Hydrogen in a spherical cavity with a harmonic potential: hypervirial bounds

In atomic units, H = −½∇² − 1/r + 0.005r² acts in the 3D continuum region r < 4, with ψ = 0 at r = 4. Use moments of the density to locate E, the lowest level with ℓ = 1, and its force on the wall at r = R = 4, meaning −∂E/∂R at fixed potential. Levels are counted within that sector.

Bounds, including intermediate ones, are rounded outwards (lower ones down, upper ones up). Gaps come from the printed numbers.

With r = 4x and e = 32E, u = r × (radial function) obeys −u″ + Qu = eu, where Q = 2/x² − 8/x + (64/25)x². Let ∫u² dx = 1 and w = u′(1)². For g(0) = 0, the commutator with g∂ + ∂g gives ⟨Dg⟩ = g(1)w, where Dg = ½g‴ + 2(e − Q)g′ − Q′g. So
  g = x: w = 2e + 8⟨1/x⟩ − (256/25)⟨x²⟩
  g = x²: w = 4e⟨x⟩ − 4⟨1/x⟩ + 24 − (384/25)⟨x³⟩
  g = x³: w = 6e⟨x²⟩ − 5 + 40⟨x⟩ − (512/25)⟨x⁴⟩
  g = x⁴: w = 8e⟨x³⟩ + 56⟨x²⟩ − (128/5)⟨x⁵⟩
  g = x⁵: w = 10e⟨x⁴⟩ + 14⟨x²⟩ + 72⟨x³⟩ − (768/25)⟨x⁶⟩
  g = x⁶: w = 12e⟨x⁵⟩ + 40⟨x³⟩ + 88⟨x⁴⟩ − (896/25)⟨x⁷⟩
  g = x⁷: w = 14e⟨x⁶⟩ + 81⟨x⁴⟩ + 104⟨x⁵⟩ − (1024/25)⟨x⁸⟩
If Dg > 0 inside and g(1) ≤ 0, the two sides have opposite signs, so no level has that e. Dg is linear in e, so checking two energies excludes all between. The windows below are placed knowing the levels, from local-energy bounds.

The term 0.005r² is at least 0. Removing the wall at r = 4 lowers every level, to the Coulomb level n = 1 + 1 = 2, so E ≥ −1²/(2·2²) = −0.1250. The search therefore starts at e = −4.

g = x − 3x² + 2x³ has g(1) = 0 and
  x·Dg = e(2x − 12x² + 12x³) + 20 − 82x + 80x² − (256/25)x³ + (1152/25)x⁴ − (1024/25)x⁵.
At e = −4 that is 20 − 90x + 128x² − (1456/25)x³ + (1152/25)x⁴ − (1024/25)x⁵, which stays above 1.2 on 0 < x < 1, coming closest near x = 0.46.
At e = −2 that is 20 − 86x + 104x² − (856/25)x³ + (1152/25)x⁴ − (1024/25)x⁵, which stays above 0.29 on 0 < x < 1, coming closest near x = 0.48.
This excludes −4 ≤ e ≤ −2.

g = x + 2x² − 27x³ + 52x⁴ − 38x⁵ + 10x⁶ has g(1) = 0 and
  x·Dg = e(2x + 8x² − 162x³ + 416x⁴ − 380x⁵ + 120x⁶) + 183x − 1080x² + (59244/25)x³ − (59168/25)x⁴ + (35824/25)x⁵ − (6656/5)x⁶ + (29184/25)x⁷ − (1792/5)x⁸.
At e = −2 that is 179x − 1096x² + (67344/25)x³ − (79968/25)x⁴ + (54824/25)x⁵ − (7856/5)x⁶ + (29184/25)x⁷ − (1792/5)x⁸, which stays above 2.1x on 0 < x < 1, coming closest near x = 0.85.
At e = 1 that is 185x − 1072x² + (55194/25)x³ − (48768/25)x⁴ + (26324/25)x⁵ − (6056/5)x⁶ + (29184/25)x⁷ − (1792/5)x⁸, which stays above 0.49x on 0 < x < 1, coming closest near x = 0.50.
This excludes −2 ≤ e ≤ 1.

g = x + x² − 100x³ + 431x⁴ − 708x⁵ + 511x⁶ − 136x⁷ has g(1) = 0 and
  x·Dg = e(2x + 4x² − 600x³ + 3448x⁴ − 7080x⁵ + 6132x⁶ − 1904x⁷) + 4 + 524x − 4000x² + (355344/25)x³ − (763784/25)x⁴ + 36000x⁵ − (125888/5)x⁶ + (543744/25)x⁷ − (457856/25)x⁸ + (139264/25)x⁹.
At e = 16 that is 4 + 556x − 3936x² + (115344/25)x³ + (615416/25)x⁴ − 77280x⁵ + (364672/5)x⁶ − (217856/25)x⁷ − (457856/25)x⁸ + (139264/25)x⁹, which stays above 0.97 on 0 < x < 1, coming closest near x = 0.69.
At e = 19 that is 4 + 562x − 3924x² + (70344/25)x³ + (874016/25)x⁴ − 98520x⁵ + (456652/5)x⁶ − (360656/25)x⁷ − (457856/25)x⁸ + (139264/25)x⁹, which stays above 0.67 on 0 < x < 1, coming closest near x = 0.72.
This excludes 16 ≤ e ≤ 19.

Local-energy bounds show that the lowest level is the only one between e = 1 and 16, with the next Δ ≈ 35.8 higher. For each degree of g, linear programs extend chains of excluded windows inwards from those two values until the steps become small, each aimed part of the way to the known level and checked exactly. On what is left, any g with g(1) = 1 puts w between the extremes of Dg.
degree | new windows | e ≥ | e ≤ | gap/Δ | w ≥ | w ≤ | seconds
4 | 0 | 1 | 16 | 0.42 | 15 | 47 | 0.06
6 | 2 | 1 | 16 | 0.42 | 16 | 47 | 0.1
8 | 13 | 5.24 | 5.72 | 0.013 | 23.90 | 24.86 | 0.4
10 | 22 | 5.414 | 5.426 | 3.4e-4 | 24.257 | 24.279 | 0.7
12 | 22 | 5.4163 | 5.4199 | 1.0e-4 | 24.2607 | 24.2679 | 0.9
The best of these give 0.16925 ≤ E ≤ 0.16938, and the force w/(2R³) = w/128 lies between 0.189536 and 0.189593.

The eigenfunction has e ≈ 5.42, ⟨1/x⟩ ≈ 2.088, ⟨x⟩ ≈ 0.5408 and ⟨x²⟩ ≈ 0.3197 (uncertified), so the first relation reads w ≈ 10.84 + 16.70 − 3.27 ≈ 24.3.